Be₂⁷⁺ at a bond length of 0.6: bounding the mean distance from a nucleus from both sides by a moment bootstrap

An electron moves around two fixed nuclei on the z axis: A, of charge 4, at z = −0.3, and B, of charge 4, at z = 0.3. Its distances are a from A and b from B. E is the ground-state energy. In atomic units, without the constant Coulomb energy between A and B,
  H = −∇²/2 + V, with V = −4/a − 4/b.
Take it as known from a trial state that E ≤ −16.21152. The trial state's other means are not bounds, however. The task is to bound the mean distance from a nucleus in the exact state, without a basis set.

The configurations are |a − b| ≤ 0.6 ≤ a + b. Let c = (a² + b² − 0.36)/(2ab), the cosine of the angle between the directions to A and B. The lowest state is unique and has no nodes, so it is a function of a and b that is symmetric in a and b. With Δ = ∇²,
  |∇a|² = 1, |∇b|² = 1, ∇a·∇b = c, Δa = 2/a, Δb = 2/b.
The quantity to bound is the mean of O = a/2 + b/2. In the trial state, which comes from a large variational calculation, this mean is about 0.4677 (computed).

Let ψ be the lowest state, ⟨X⟩ the mean of X with weight |ψ|², and g = ∇ ln ψ. For any function f, ⟨f(H − E)⟩ = 0, which after integrating by parts reads
  ⟨f|g|²/2 + f(V − E) − Δf/4⟩ = 0.
For any vector field Y, integrating by parts gives
  ⟨Y·g + div Y/2⟩ = 0,
where div(h∇v) = ∇h·∇v + hΔv. Here Y and ∇f must stay bounded near the charges, have no jumps, and grow at most like a power, so that no boundary term is left. The bootstrap keeps a few of these identities, forgets that they come from a wave function, and allows any probability distribution of the configuration and of g that satisfies them. The bound is the most extreme mean of any allowed distribution. An identity that this distribution already satisfies can't improve it alone. One that it violates may not either, if other distributions tie with it. To prove a bound, add the identities with multipliers, so that f and Y become sums. Completing the square in g gives
  ⟨f(V − E) − Δf/4 + div Y/2 − |Y|²/(2f)⟩ ≤ 0, provided that f ≥ 0.
As f ≥ 0, this stays true with E raised to −16.21152. Call the function in these brackets U. Then if O + U ≥ C everywhere, ⟨O⟩ ≥ C, and if O − U ≤ C everywhere, ⟨O⟩ ≤ C. “Proved” means that this was verified rigorously for all configurations by Bernstein subdivision. Proved bounds are rounded outwards. Limits are for ε → 0⁺, and a vanishing probability can still add to a mean that is large there. The distributions are rounded, so they meet even the kept identities only to within about 3% of their terms.

Each round scans a list of 16 simple identities for single additions, taking each f with its matching Y. It also looks for groups, by adding all the identities up to some degree and, if they gain, dropping the least useful in turn. It sets aside additions that gain too little, are numerically doubtful, or would bring more than 6 new identities or 14 in all. Of the rest it keeps the one with the largest estimate of ln(old gap/new gap)/(n + 1), even if another has a better bound. Here n is the number of identities added, and the gap is to the trial state's mean of O. Any other additions shown are picked afterwards, and only if their bounds are worse and don't nearly tie. The tests on the distributions also come afterwards, and play no part in the choice.

First the lower bound. Start with (1) and (2):
  (1) f = 1: ⟨|g|²⟩/2 − 4⟨1/a⟩ − 4⟨1/b⟩ − E = 0.
  (2) Y = ∇a + ∇b: ⟨∇a·g⟩ + ⟨∇b·g⟩ + ⟨1/a⟩ + ⟨1/b⟩ = 0.
With f = 0.001 and Y = 0.007∇a + 0.007∇b, ⟨O⟩ ≥ 0.332 is proved.

Round 1. Some of the candidate identities:
  (3) f = a + b: ⟨(a + b)|g|²⟩/2 − ⟨1/a⟩/2 − ⟨1/b⟩/2 − 8 − 4⟨a/b⟩ − 4⟨b/a⟩ − E⟨a + b⟩ = 0.
  (4) Y = a∇b + b∇a: ⟨b∇a·g⟩ + ⟨a∇b·g⟩ + ⟨a/b⟩ + ⟨b/a⟩ + ⟨c⟩ = 0.
  (5) Y = a∇a + b∇b: ⟨a∇a·g⟩ + ⟨b∇b·g⟩ + 3 = 0.
  (6) f = a² + b²: ⟨(a² + b²)|g|²⟩/2 − 3 − 4⟨a²/b⟩ − 4⟨a⟩ − 4⟨b²/a⟩ − 4⟨b⟩ − E⟨a² + b²⟩ = 0.
  (7) Y = a²∇b + b²∇a: ⟨b²∇a·g⟩ + ⟨a²∇b·g⟩ + ⟨a²/b⟩ + ⟨b²/a⟩ + ⟨ac⟩ + ⟨bc⟩ = 0.
  (8) Y = a²∇a + b²∇b: ⟨a²∇a·g⟩ + ⟨b²∇b·g⟩ + 2⟨a⟩ + 2⟨b⟩ = 0.
Adding identities to those kept so far would give (computed):
  (3), (4) and (5): ⟨O⟩ ≥ 0.409
  (6), (7) and (8): ⟨O⟩ ≥ 0.384
Keep (3), (4) and (5). Leaving one of them out would give, for example (computed):
  (3) and (4) alone: ⟨O⟩ ≥ 0.394
  (3) and (5) alone: ⟨O⟩ ≥ 0.359
With f = 0.028 + 0.0093a + 0.0093b and Y = (0.07 − 0.04a + 0.15b)∇a + (0.07 + 0.15a − 0.04b)∇b, ⟨O⟩ ≥ 0.407 is proved.
The allowed distribution with the smallest ⟨O⟩ is about this one (computed), which no wave function has:
  probability 0.773 at a = 0.636, b = 0.184 (on the side of B), with g = −2.03∇a − 4.44∇b
  probability 0.16 at a = 0.425, b = 0.175 (between A and B, on the side of B), with g = −2.36∇a − 3.77∇b
  probability 0.067 at a = 0.62, b = 0.18 (on the side of B), with g = −2.04∇a − 4.4∇b
  probability 0.017ε at a = 1/ε + 0.6, b = 1/ε (far away, on the axis, on the side of B), with g = −5.91∇a − 5.91∇b

Round 2. Some of the candidate identities, tested on this distribution with E = −16.21152:
  (9) f = a³ + b³: ⟨(a³ + b³)|g|²⟩/2 − 3⟨a⟩ − 3⟨b⟩ − 4⟨a³/b⟩ − 4⟨a²⟩ − 4⟨b³/a⟩ − 4⟨b²⟩ − E⟨a³ + b³⟩ = 0.
    Here the left side tends to +∞.
  (10) Y = a³∇b + b³∇a: ⟨b³∇a·g⟩ + ⟨a³∇b·g⟩ + ⟨a³/b⟩ + ⟨b³/a⟩ + 3⟨a²c⟩/2 + 3⟨b²c⟩/2 = 0.
    Here the left side tends to −∞.
  (11) Y = a³∇a + b³∇b: ⟨a³∇a·g⟩ + ⟨b³∇b·g⟩ + 5⟨a²⟩/2 + 5⟨b²⟩/2 = 0.
    Here the left side tends to −∞.
  (6) as above.
    Here the left side tends to +∞.
  (7) as above.
    Here the left side tends to −∞.
  (8) as above.
    Here the left side tends to −∞.
  (12) f = ab: ⟨ab|g|²⟩/2 − ⟨a/b⟩/2 − ⟨b/a⟩/2 − 4⟨a⟩ − 4⟨b⟩ − ⟨c⟩/2 − E⟨ab⟩ = 0.
    Here the left side tends to +∞.
  (13) Y = ab∇a + ab∇b: ⟨ab∇a·g⟩ + ⟨ab∇b·g⟩ + ⟨a(3 + c)⟩/2 + ⟨b(3 + c)⟩/2 = 0.
    Here the left side tends to −∞.
Adding identities to those kept so far would give (computed):
  (9), (10) and (11): ⟨O⟩ ≥ 0.446
  (6), (7) and (8): ⟨O⟩ ≥ 0.447
  (12) and (13): ⟨O⟩ ≥ 0.429
Keep (6), (7) and (8). Leaving one of them out would give, for example (computed):
  (6) and (7) alone: ⟨O⟩ ≥ 0.438
With f = 0.1306 − 0.1124a − 0.1124b + 0.08a² + 0.08b² and Y = (0.246 − 0.4a + 0.09b + 0.26a² + 0.04b²)∇a + (0.246 + 0.09a − 0.4b + 0.04a² + 0.26b²)∇b, ⟨O⟩ ≥ 0.446 is proved.
The allowed distribution with the smallest ⟨O⟩ is about this one (computed), which no wave function has:
  probability 0.68 at a = 0.554, b = 0.181 (on the side of B), with g = −1.62∇a − 3.25∇b
  probability 0.22 at a = 0.69, b = 0.69 (in the midplane), with g = −3.39∇a − 3.39∇b
  probability 0.1 at a = 0.746, b = 0.146 (on the axis, on the side of B), with g = −1.39∇a − 3.69∇b

Round 3. Some of the candidate identities, tested on this distribution with E = −16.21152:
  (9) as above.
    Here the left side is 3.96 − 1.81 − 0.87 − 4.11 − 1.48 − 0.45 − 0.52 + 4.96 ≈ −0.32.
  (10) as above.
    Here the left side is −0.40 − 0.97 + 1.03 + 0.11 + 0.15 + 0.10 ≈ 0.02.
  (11) as above.
    Here the left side is −0.758 − 0.411 + 0.923 + 0.323 ≈ 0.077.
  (12) as above.
    Here the left side is 2.51 − 1.41 − 0.23 − 2.41 − 1.16 − 0.08 + 2.98 ≈ 0.20.
  (14) f = a²b + ab²: ⟨(a²b + ab²)|g|²⟩/2 − ⟨a²/b⟩/2 − 3⟨a⟩/2 − ⟨b²/a⟩/2 − 3⟨b⟩/2 − 4⟨a²⟩ − 8⟨ab⟩ − ⟨ac⟩ − 4⟨b²⟩ − ⟨bc⟩ − E⟨a²b + ab²⟩ = 0.
    Here the left side is 3.12 − 0.84 − 0.90 − 0.10 − 0.43 − 1.48 − 1.47 − 0.13 − 0.52 − 0.10 + 3.31 ≈ 0.46.
  (15) Y = a²b∇b + ab²∇a: ⟨ab²∇a·g⟩ + ⟨a²b∇b·g⟩ + 3⟨a²⟩/2 + 3⟨b²⟩/2 + 2⟨abc⟩ = 0.
    Here the left side is −0.421 − 0.555 + 0.554 + 0.194 + 0.138 ≈ −0.090.
  (16) Y = a²b∇a + ab²∇b: ⟨a²b∇a·g⟩ + ⟨ab²∇b·g⟩ + 4⟨ab⟩ + ⟨a²c⟩/2 + ⟨b²c⟩/2 = 0.
    Here the left side is −0.487 − 0.444 + 0.735 + 0.050 + 0.033 ≈ −0.113.
  (13) as above.
    Here the left side is −0.719 − 0.842 + 0.970 + 0.482 ≈ −0.109.
Adding identities to those kept so far would give (computed):
  (9), (10) and (11): ⟨O⟩ ≥ 0.4524
  (14), (15) and (16): ⟨O⟩ ≥ 0.4549
  (12) and (13): ⟨O⟩ ≥ 0.4567
Keep (12) and (13). Leaving one of them out would give, for example (computed):
  (12) alone: ⟨O⟩ ≥ 0.4484
  (13) alone: ⟨O⟩ ≥ 0.4518
With f = 0.13805 − 0.0757a − 0.0757b + 0.061a² − 0.08ab + 0.061b² and Y = (0.271 − 0.333a + 0.175b + 0.2a² − 0.26ab + 0.06b²)∇a + (0.271 + 0.175a − 0.333b + 0.06a² − 0.26ab + 0.2b²)∇b, ⟨O⟩ ≥ 0.4561 is proved.
The allowed distribution with the smallest ⟨O⟩ is about this one (computed), which no wave function has:
  probability 0.625 at a = 0.526, b = 0.207 (on the side of B), with g = −1.73∇a − 3.12∇b
  probability 0.25 at a = 0.8, b = 0.5 (on the side of B), with g = −2.12∇a − 3.7∇b
  probability 0.075 at a = 0.92, b = 0.32 (on the axis, on the side of B), with g = −1.52∇a − 4.08∇b
  probability 0.05 at a = 0.66, b = 0.06 (on the axis, on the side of B), with g = −1.29∇a − 3.57∇b

Round 4. Some of the candidate identities, tested on this distribution with E = −16.21152:
  (10) as above.
    Here the left side is −0.16 − 1.30 + 1.12 + 0.05 + 0.24 + 0.07 ≈ 0.02.
  (14) as above.
    Here the left side is 2.57 − 0.86 − 0.95 − 0.07 − 0.42 − 1.67 − 1.54 − 0.17 − 0.39 − 0.09 + 3.38 ≈ −0.21.
  (15) as above.
    Here the left side is −0.285 − 0.629 + 0.627 + 0.146 + 0.155 ≈ 0.014.
  (11) as above.
    Here the left side is −1.09 − 0.19 + 1.05 + 0.24 ≈ 0.01.
  (16) as above.
    Here the left side is −0.527 − 0.335 + 0.768 + 0.080 + 0.022 ≈ 0.008.
  (9) as above.
    Here the left side is 3.92 − 1.89 − 0.84 − 4.47 − 1.67 − 0.21 − 0.39 + 5.37 ≈ −0.18.
Adding identities to those kept so far would give (computed):
  (10), (11), (14) and (15): ⟨O⟩ ≥ 0.4601
  (14), (15) and (16): ⟨O⟩ ≥ 0.4579
  (9), (10) and (11): ⟨O⟩ ≥ 0.4583
Keep (10), (11), (14) and (15). Leaving one of them out would give, for example (computed):
  (10), (14) and (15) alone: ⟨O⟩ ≥ 0.4585
  (10), (11) and (14) alone: ⟨O⟩ ≥ 0.4574
With f = 0.10868 + 0.038a + 0.038b − 0.04a² − 0.213ab − 0.04b² + 0.07a²b + 0.07ab² and Y = (0.25107 − 0.13a + 0.4b − 0.23a² − 0.5ab − 0.03b² + 0.2a³ + 0.36ab² − 0.2b³)∇a + (0.25107 + 0.4a − 0.13b − 0.03a² − 0.5ab − 0.23b² − 0.2a³ + 0.36a²b + 0.2b³)∇b, ⟨O⟩ ≥ 0.4597 is proved.

Now the upper bound. Start with (1) and (2).
No bound is found with these alone, so the search first adds (3) and (4).
With f = −0.0167 + 0.054a + 0.054b and Y = (0.004 + 0.17b)∇a + (0.004 + 0.17a)∇b, ⟨O⟩ ≤ 0.509 is proved.
The allowed distribution with the largest ⟨O⟩ is about this one (computed), which no wave function has:
  probability 0.73 at a = 0.887, b = 0.287 (on the axis, on the side of B), with g = −1.13∇a − 3.31∇b
  probability 0.27 at a = 0.495, b = 0.105 (between A and B, on the side of B), with g = −1.4∇a − 5.61∇b

Round 1. Some of the candidate identities, tested on this distribution with E = −16.21152:
  (6) as above.
    Here the left side is 6.9 − 3.0 − 10.5 − 3.1 − 0.3 − 1.0 + 11.4 ≈ 0.4.
  (7) as above.
    Here the left side is −0.25 − 2.83 + 2.63 + 0.07 + 0.51 + 0.18 ≈ 0.31.
  (9) as above.
    Here the left side is 5.48 − 2.34 − 0.71 − 8.35 − 2.56 − 0.08 − 0.25 + 9.07 ≈ 0.26.
  (10) as above.
    Here the left side is −0.08 − 2.40 + 2.09 + 0.02 + 0.76 + 0.09 ≈ 0.48.
  (11) as above.
    Here the left side is −2.12 − 0.08 + 1.60 + 0.16 ≈ −0.44.
  (8) as above.
    Here the left side is −2.27 − 0.28 + 1.56 + 0.48 ≈ −0.51.
  (14) as above.
    Here the left side is 2.23 − 1.32 − 1.17 − 0.04 − 0.36 − 2.56 − 1.60 − 0.51 − 0.25 − 0.18 + 3.67 ≈ −2.09.
  (15) as above.
    Here the left side is −0.231 − 0.761 + 0.961 + 0.095 + 0.344 ≈ 0.408.
  (16) as above.
    Here the left side is −0.703 − 0.243 + 0.799 + 0.254 + 0.029 ≈ 0.136.
  (5) as above.
    Here the left side is −2.31 − 1.05 + 3.00 ≈ −0.36.
Adding identities to those kept so far would give (computed):
  (9), (10) and (11): ⟨O⟩ ≤ 0.482
  (6), (7) and (8): ⟨O⟩ ≤ 0.474
  (14), (15) and (16): ⟨O⟩ ≤ 0.481
  (5): ⟨O⟩ ≤ 0.499
Keep (6), (7) and (8). Leaving one of them out would give, for example (computed):
  (6) and (7) alone: ⟨O⟩ ≤ 0.479
  (6) and (8) alone: ⟨O⟩ ≤ 0.501
With f = 0.00224 + 0.0176a + 0.0176b + 0.045a² + 0.045b² and Y = (0.0228 + 0.05b + 0.04a² + 0.2b²)∇a + (0.0228 + 0.05a + 0.2a² + 0.04b²)∇b, ⟨O⟩ ≤ 0.4741 is proved.
The allowed distribution with the largest ⟨O⟩ is about this one (computed), which no wave function has:
  probability 0.736 at a = 0.567, b = 0.275 (on the side of B), with g = −1.85∇a − 3.39∇b
  probability 0.19 at a = 1.04, b = 0.44 (on the axis, on the side of B), with g = −1.48∇a − 3.49∇b
  probability 0.074 at a = 0.505, b = 0.095 (between A and B, on the side of B), with g = −1.6∇a − 4.03∇b
  probability 0.67ε at a = 0.6 + ε, b = ε (at B), with g = −1.3∇a − 4.3∇b

Round 2. Some of the candidate identities, tested on this distribution with E = −16.21152:
  (9) as above.
    Here the left side is 4.09 − 1.96 − 0.88 − 4.87 − 1.84 − 0.17 − 0.37 + 6.31 ≈ 0.31.
  (10) as above.
    Here the left side is −0.11 − 1.57 + 1.22 + 0.04 + 0.32 + 0.06 ≈ −0.04.
  (14) as above.
    Here the left side is 2.39 − 0.88 − 0.98 − 0.07 − 0.44 − 1.84 − 1.64 − 0.21 − 0.37 − 0.10 + 3.69 ≈ −0.45.
  (15) as above.
    Here the left side is −0.260 − 0.689 + 0.691 + 0.140 + 0.194 ≈ 0.076.
  (16) as above.
    Here the left side is −0.592 − 0.305 + 0.821 + 0.107 + 0.021 ≈ 0.052.
  (11) as above.
    Here the left side is −1.34 − 0.14 + 1.15 + 0.23 ≈ −0.10.
  (12) as above.
    Here the left side is 2.03 − 1.38 − 0.23 − 2.61 − 1.17 − 0.10 + 3.33 ≈ −0.13.
  (13) as above.
    Here the left side is −0.68 − 0.86 + 1.08 + 0.49 ≈ 0.03.
  (5) as above.
    Here the left side is −1.83 − 1.16 + 3.00 ≈ 0.01.
Adding identities to those kept so far would give (computed):
  (14), (15) and (16): ⟨O⟩ ≤ 0.4718
  (9), (10) and (11): ⟨O⟩ ≤ 0.4701
  (12) and (13): ⟨O⟩ ≤ 0.4715
  (13): ⟨O⟩ ≤ 0.4726
  (5): ⟨O⟩ ≤ 0.4737
Keep (9), (10) and (11). Leaving one of them out would give, for example (computed):
  (9) and (10) alone: ⟨O⟩ ≤ 0.4708
  (9) and (11) alone: ⟨O⟩ ≤ 0.4720
With f = −0.013174 + 0.02017a + 0.02017b + 0.0343a² + 0.0343b² + 0.011a³ + 0.011b³ and Y = (−0.0104 + 0.032b + 0.128a² + 0.09b² − 0.05a³ + 0.11b³)∇a + (−0.0104 + 0.032a + 0.09a² + 0.128b² + 0.11a³ − 0.05b³)∇b, ⟨O⟩ ≤ 0.4703 is proved.
The allowed distribution with the largest ⟨O⟩ is left out, because once rounded it would make an addition that gains look useless.

Round 3. Adding identities to those kept so far would give (computed):
  (13): ⟨O⟩ ≤ 0.47006
  (5): ⟨O⟩ ≤ 0.46960
Keep (5). With f = −0.003985 + 0.0082a + 0.0082b + 0.0452a² + 0.0452b² + 0.0106a³ + 0.0106b³ and Y = (0.00603 − 0.05a + 0.035b + 0.2a² + 0.07b² − 0.08a³ + 0.14b³)∇a + (0.00603 + 0.035a − 0.05b + 0.07a² + 0.2b² + 0.14a³ − 0.08b³)∇b, ⟨O⟩ ≤ 0.46967 is proved.
The allowed distribution with the largest ⟨O⟩ is about this one (computed), which no wave function has:
  probability 0.363 at a = 0.515, b = 0.339 (on the side of B), with g = −2.16∇a − 2.93∇b
  probability 0.29 at a = 0.515, b = 0.155 (on the side of B), with g = −1.87∇a − 3.64∇b
  probability 0.27 at a = 0.9, b = 0.49 (on the side of B), with g = −1.8∇a − 3.3∇b
  probability 0.077 at a = 0.68, b = 0.08 (on the axis, on the side of B), with g = −1.59∇a − 3.86∇b

Round 4. Some of the candidate identities, tested on this distribution with E = −16.21152:
  (16) as above.
    Here the left side is −0.564 − 0.352 + 0.839 + 0.089 + 0.025 ≈ 0.037.
  (12) as above.
    Here the left side is 2.02 − 1.33 − 0.24 − 2.53 − 1.23 − 0.09 + 3.40 ≈ 0.00.
  (13) as above.
    Here the left side is −0.70 − 0.84 + 1.04 + 0.51 ≈ 0.01.
  (14) as above.
    Here the left side is 2.45 − 0.84 − 0.95 − 0.08 − 0.46 − 1.71 − 1.68 − 0.19 − 0.46 − 0.10 + 3.86 ≈ −0.16.
  (15) as above.
    Here the left side is −0.308 − 0.653 + 0.641 + 0.171 + 0.182 ≈ 0.033.
Adding identities to those kept so far would give (computed):
  (16): ⟨O⟩ ≤ 0.46955
  (12) and (13): ⟨O⟩ ≤ 0.46942
  (14), (15) and (16): ⟨O⟩ ≤ 0.46901
  (13): no gain (meaning under about 1% of what is left to gain)
Keep (14), (15) and (16). Leaving one of them out would give, for example (computed):
  (14) and (16) alone: ⟨O⟩ ≤ 0.46920
  (14) and (15) alone: ⟨O⟩ ≤ 0.46923
With f = −0.003396 − 0.00205a − 0.00205b + 0.0454a² + 0.0454b² + 0.009a³ + 0.0164a²b + 0.0164ab² + 0.009b³ and Y = (0.00267 − 0.06a − 0.006b + 0.192a² + 0.1b² − 0.08a³ + 0.07a²b + 0.05ab² + 0.1b³)∇a + (0.00267 − 0.006a − 0.06b + 0.1a² + 0.192b² + 0.1a³ + 0.05a²b + 0.07ab² − 0.08b³)∇b, ⟨O⟩ ≤ 0.46906 is proved.

Together, 0.4597 ≤ ⟨O⟩ ≤ 0.46906.